A particle in a wavy disc with the harmonics 3 and 4

A hard wall follows (0.6ρ cos t, ρ sin t), with ρ = 1 + 0.15 cos 3t + 0.05 cos 4t. Bound the lowest eigenvalue λ of the continuum −∇² inside.

Bounds, including those on the sums u and v, are rounded outwards (lower ones down, upper ones up). Percentages come from the printed bounds.

The area is 0.6075π, so Faber–Krahn gives λ ≥ 9.519. In polar coordinates, these two sums solve −∇²ψ = k²ψ exactly, for k = 3.26 and 3.47:

u = J₀(3.26r) + 0.23 J₁(3.26r) cos θ − 0.58 J₂(3.26r) cos 2θ + 0.65 J₃(3.26r) cos 3θ + 0.61 J₄(3.26r) cos 4θ
v = J₀(3.47r) + 0.16 J₁(3.47r) cos θ − 0.44 J₂(3.47r) cos 2θ + 0.65 J₃(3.47r) cos 3θ + 0.21 J₄(3.47r) cos 4θ

Along the part of the wall that symmetry doesn't repeat, with each term rounded to four decimals and left out if that gives zero:

t | r, θ | u on the wall | v on the wall
0° | 0.720, 0.0° | 0.0303 + 0.1221 − 0.2449 + 0.1225 + 0.0364 = 0.0664 | −0.0476 + 0.0796 − 0.1962 + 0.1406 + 0.0155 = −0.0081
15° | 0.718, 24.1° | 0.0339 + 0.1118 − 0.1630 + 0.0372 − 0.0039 = 0.0160 | −0.0440 + 0.0729 − 0.1306 + 0.0427 − 0.0017 = −0.0607
30° | 0.703, 43.9° | 0.0598 + 0.0897 − 0.0092 − 0.0772 − 0.0334 = 0.0297 | −0.0180 + 0.0590 − 0.0074 − 0.0888 − 0.0142 = −0.0694
45° | 0.696, 59.0° | 0.0725 + 0.0645 + 0.1114 − 0.1132 − 0.0180 = 0.1172 | −0.0052 + 0.0426 + 0.0897 − 0.1304 − 0.0077 = −0.0110
60° | 0.756, 70.9° | −0.0308 + 0.0381 + 0.2010 − 0.1149 + 0.0101 = 0.1035 | −0.1079 + 0.0243 + 0.1596 − 0.1312 + 0.0043 = −0.0509
75° | 0.899, 80.9° | −0.2357 + 0.0133 + 0.2668 − 0.0887 + 0.0603 = 0.0160 | −0.2979 + 0.0074 + 0.2030 − 0.0986 + 0.0250 = −0.1611
90° | 1.050, 90.0° | −0.3683 + 0.2711 + 0.1175 = 0.0203 | −0.3955 + 0.1927 + 0.0476 = −0.1552
105° | 1.107, 99.1° | −0.3925 − 0.0034 + 0.2444 + 0.1195 + 0.1083 = 0.0763 | −0.4027 + 0.0001 + 0.1676 + 0.1259 + 0.0433 = −0.0658
120° | 1.031, 109.1° | −0.3571 − 0.0147 + 0.2157 + 0.2013 + 0.0263 = 0.0715 | −0.3896 − 0.0055 + 0.1549 + 0.2168 + 0.0107 = −0.0127
135° | 0.871, 121.0° | −0.2008 − 0.0469 + 0.1311 + 0.1817 − 0.0379 = 0.0272 | −0.2674 − 0.0272 + 0.1007 + 0.2031 − 0.0158 = −0.0066
150° | 0.703, 136.1° | 0.0598 − 0.0897 − 0.0092 + 0.0772 − 0.0334 = 0.0047 | −0.0180 − 0.0590 − 0.0074 + 0.0888 − 0.0142 = −0.0098
165° | 0.583, 155.9° | 0.2810 − 0.1220 − 0.1279 − 0.0226 − 0.0019 = 0.0066 | 0.2101 − 0.0840 − 0.1052 − 0.0264 − 0.0008 = −0.0063
180° | 0.540, 180.0° | 0.3630 − 0.1335 − 0.1720 − 0.0606 + 0.0130 = 0.0099 | 0.2971 − 0.0931 − 0.1425 − 0.0712 + 0.0056 = −0.0041

A fine grid with a bound on the second derivative proves u ≥ 0.0024 and v ≤ −0.0039 on the whole wall. As v(0) = 1, a nodal domain of v lies inside, so λ ≤ 3.47² = 12.0409. If u were negative somewhere inside, that nodal domain would have the level 3.26², and so by Faber–Krahn an area of at least 0.5441π. For r ≤ 0.3, |Jₘ(x)| ≤ (x/2)ᵐ/m! gives u ≥ J₀(0.978) − 0.196 > 0. The remaining area 0.5175π is too small. So u is positive, and by Barta λ ≥ 3.26² = 10.6276. Linear programs for the coefficients, which must leave a margin for the gaps in the grid, give:

highest order | lower | upper | gap/upper | time
0 | 4.71 | none found | – | 0.2 s
1 | 5.0 | 14.3 | 65% | 0.4 s
2 | 8.9 | 14.1 | 37% | 0.4 s
4 | 10.6 | 12.0 | 12% | 0.4 s
7 | 11.04 | 11.64 | 5.2% | 0.5 s
11 | 11.18 | 11.47 | 2.5% | 0.7 s
17 | 11.25 | 11.41 | 1.4% | 1.0 s

The best lower bound, 11.25, beats Faber–Krahn by 18%.